Is the CCSD density matrix that of any state? Singlet NaBe⁻ at 5.8 Å, (4e, 8o)

The bond is stretched from 3.39 to 5.8 Å. H is the Coulomb Hamiltonian of 4 electrons in the 8 natural orbitals of a ¹A₁ CASSCF/def2-TZVP solution, with 6 inner orbitals (4 a₁, 1 b₁, 1 b₂) kept full. This finite model is defined by its integrals in double precision, and its lower bounds say nothing about the continuum.

Orbitals (C2v labels; main atomic weights):
1 (a₁): Be 2sσ
2 (a₁): Na 3sσ
3 (a₁): σ; Na 3p 74%, Be 2p 26%
4 (b₁), 5 (b₂): Na 3pπ
6 (b₁), 7 (b₂): Be 2pπ
8 (a₁): σ*; Be 2p 73%, Na 3p 25%

The determinant Φ with occupations |22000000⟩ lies at −176.4172 hartree. E is H's lowest singlet eigenvalue, in millihartree (mEh) from there, and −E will be called the correlation energy. Which positivity conditions do the CCSD moments break, and does that take the CCSD energy below E?

Energy bounds are rounded outwards (lower ones down, upper ones up), and the Hartree–Fock, MP2, CCSD and CCSD(T) energies towards E. The bounds' gaps, and the percentages that follow, come from the printed numbers.

⟨H⟩ is linear in the one- and two-electron density matrices (the moments), so its minimum under conditions that every state obeys is a lower bound, here certified in interval arithmetic. The minimizing moments are called the optimum. With annihilators a, occupations n = a†a and their total N, ⟨B†B⟩ ≥ 0 for any linear combination B of monomials aa (D), a†a† (Q) or a†a (G). For aaa (T1) or a†aa (T2), the three-electron terms cancel in ⟨B†B + BB†⟩ ≥ 0. The moments are spin-invariant, and obey the sum rules ⟨X(N − 4)⟩ = ⟨XS_z⟩ = 0 for X = 1 or a†a.

Full CI (104 ¹A₁ functions) gives a state Ψ with the leading weights |22000000⟩ 0.801, |20020000⟩ 0.029, |20002000⟩ 0.029, |20200000⟩ 0.025, |02000200⟩ 0.023, |02000020⟩ 0.023. Ψ proves E ≤ −67.144 and is numerically exact, so a lower bound's gap to that is its own slack. MP2, CCSD (iterated from the CISD amplitudes) and CCSD(T) are floating-point values for the same H, on the restricted Hartree–Fock solution that Φ relaxes to. Its HOMO–LUMO gap is 0.18 hartree. In mEh from Φ, it lies at −0.102, MP2 at −32.394, CCSD at −67.040 and CCSD(T) at −67.099.

The CCSD moments are symmetrized matrix elements between its left (Λ) and right states. They obey the sum rules and give its energy, but since the two states differ, squares need not be positive. Like the optima, they are uncertified. In this selection, n with no arrow counts both spins, and S is an orbital's spin.
rounded mean of | Ψ | CCSD | DQG+T1+T2 | DQG
n₁ | 1.809 | 1.810 | 1.809 | 1.810
n₂ | 1.770 | 1.771 | 1.769 | 1.734
n₃ | 0.083 | 0.083 | 0.083 | 0.091
n₄, n₅ | 0.076 | 0.076 | 0.076 | 0.072
n₆, n₇ | 0.066 | 0.066 | 0.066 | 0.078
n₈ | 0.054 | 0.054 | 0.054 | 0.065
a†₄↑a†₄↓a₂↓a₂↑ | −0.168 | −0.168 | −0.168 | −0.156
a†₃↑a†₃↓a₂↓a₂↑ | −0.154 | −0.154 | −0.154 | −0.163
a†₆↑a†₆↓a₁↓a₁↑ | −0.154 | −0.154 | −0.154 | −0.157
S₃·S₈ | −0.015 | −0.016 | −0.015 | −0.014
S₁·S₂ | −0.012 | −0.013 | −0.012 | −0.015

An eigenvalue is the least value of a condition's mean square over B with coefficients of norm 1. For the CCSD moments:
condition | eigenvalue | its operator B
D | −0.00032 | 0.58 a₈↓a₈↑ + 0.37 a₆↓a₆↑ + 0.37 a₇↓a₇↑ − 0.28 a₈↓a₃↑ + 0.28 a₈↑a₃↓ + …
Q | −0.00001 | 0.64 a†₁↑a†₂↓ − 0.64 a†₁↓a†₂↑ − 0.35 a†₁↑a†₁↓ + 0.25 a†₂↑a†₂↓ + …
G | −0.00044 | 0.54 a†₁↑a₈↑ + 0.54 a†₁↓a₈↓ + 0.38 a†₂↑a₃↑ + 0.38 a†₂↓a₃↓ − 0.21 a†₂↑a₈↑ + …
T1 | −0.00002 | 0.55 a₈↑a₂↓a₁↑ − 0.53 a₃↓a₂↑a₁↑ − 0.35 a₈↑a₂↑a₁↓ + 0.32 a₃↑a₂↑a₁↓ − 0.27 a₈↑a₁↓a₁↑ + …
T2 | −0.0015 | 0.27 n₄↓a₂↑ + 0.27 n₅↓a₂↑ + 0.26 n₄↑a₂↑ + 0.26 n₅↑a₂↑ + 0.23 n₃↓a₂↑ + …

CCSD violates D, for example on orbitals 1 [Be 2sσ], 2 [Na 3sσ], 3 [σ] and 8 [σ*]. Take B₁ = a₂↑a₁↑ and B₂ = a₈↑a₃↑.
rounded mean of | Ψ | CCSD
B₁†B₁ = n₁↑n₂↑ | 0.800774 | 0.790807
B₂†B₂ = n₃↑n₈↑ | 0.001215 | 0.000119
B₁†B₂ = a†₁↑a†₂↑a₈↑a₃↑ | −0.010368 | −0.009871
In the last column the cross term's size exceeds the Cauchy–Schwarz limit √(0.790807×0.000119) = 0.009701. For B = B₁ + 72B₂, ⟨B†B⟩ = 0.790807 + 5184×0.000119 − 144×0.009871 = −0.013721, against 5.606342 in Ψ.

CCSD violates T2, for example on orbitals 1 [Be 2sσ], 2 [Na 3sσ], 3 [σ] and 8 [σ*]. Take B₁ = a†₁↓a₈↑a₃↑, B₂ = a†₃↓a₃↑a₂↑, B₃ = a†₃↓a₈↑a₁↑ and B₄ = a†₈↓a₃↑a₂↑, with {B₃†, B₄} = 0 (braces are anticommutators).
rounded mean of | Ψ | CCSD
{B₁†, B₁} = (1−n₁↓)n₃↑n₈↑ + n₁↓(1−n₃↑)(1−n₈↑) = n₁↓ − n₁↓n₃↑ − n₁↓n₈↑ + n₃↑n₈↑ | 0.870777 | 0.866713
{B₂†, B₂} = n₂↑n₃↑(1−n₃↓) + (1−n₂↑)(1−n₃↑)n₃↓ | 0.010960 | 0.011219
{B₃†, B₃} = n₁↑(1−n₃↓)n₈↑ + (1−n₁↑)n₃↓(1−n₈↑) | 0.006593 | 0.004947
{B₄†, B₄} = n₂↑n₃↑(1−n₈↓) + (1−n₂↑)(1−n₃↑)n₈↓ | 0.005712 | 0.004945
{B₁†, B₂} = [n₃↑ + (1−n₃↑)]a†₃↓a†₈↑a₂↑a₁↓ = a†₃↓a†₈↑a₂↑a₁↓ | −0.033645 | −0.033514
{B₁†, B₃} = −[n₈↑ + (1−n₈↑)]a†₃↑a†₃↓a₁↓a₁↑ = −a†₃↑a†₃↓a₁↓a₁↑ | 0.050338 | 0.050118
{B₁†, B₄} = −[n₃↑ + (1−n₃↑)]a†₈↑a†₈↓a₂↑a₁↓ = −a†₈↑a†₈↓a₂↑a₁↓ | −0.020533 | −0.020322
{B₂†, B₃} = [(1−n₃↓) + n₃↓]a†₂↑a†₃↑a₈↑a₁↑ = a†₂↑a†₃↑a₈↑a₁↑ | −0.005442 | −0.005988
{B₂†, B₄} = −[n₂↑n₃↑ − (1−n₂↑)(1−n₃↑)]a†₈↓a₃↓ = (1 − n₂↑ − n₃↑)a†₈↓a₃↓ | −0.003227 | −0.004258
For B = B₁ − 26B₂ − 41B₃ − 19B₄, the last column gives ⟨B†B + BB†⟩ = 0.866713 + 676×0.011219 + 1681×0.004947 + 361×0.004945 + 52×0.033514 − 82×0.050118 + 38×0.020322 − 2132×0.005988 − 988×0.004258 = −0.016223, against 5.036060 in Ψ.

The lower bounds L are:
conditions | L | gap over −E | seconds
DQ | −173.835 | 159% | 0.2
DQG | −69.048 | 2.8% | 0.3
DQG+T1 | −68.721 | 2.3% | 0.5
DQG+T1+T2 | −67.161 | 0.025% | 2.8
Each comes with an identity ⟨H⟩ − L = a sum of squares, which holds for any moments that obey the sum rules. Split by condition, the certificates found give, in mEh:
certificate | moments | D | Q | G | T1 | T2 | rounding | ⟨H⟩ − L
DQ | Ψ | 86.393 | 20.298 | – | – | – | 0.000 | 106.691
DQ | CCSD | 86.560 | 20.236 | – | – | – | −0.001 | 106.795
DQG | Ψ | 0.248 | 0.008 | 1.647 | – | – | 0.001 | 1.904
DQG | CCSD | 0.225 | 0.008 | 1.776 | – | – | −0.001 | 2.008
DQG+T1 | Ψ | 0.264 | 0.000 | 0.770 | 0.542 | – | 0.001 | 1.577
DQG+T1 | CCSD | 0.268 | 0.000 | 0.866 | 0.546 | – | 0.001 | 1.681
DQG+T1+T2 | Ψ | 0.000 | 0.000 | 0.003 | 0.000 | 0.012 | 0.002 | 0.017
DQG+T1+T2 | CCSD | 0.019 | 0.000 | 0.030 | 0.000 | 0.072 | 0.000 | 0.121

CCSD is at least 0.104 mEh above E (about 0.15% of −E), although no state has its moments. CCSD(T) is at least 0.045 mEh above E (about 0.067% of −E). MP2 is at least 34.750 mEh above E (about 52% of −E).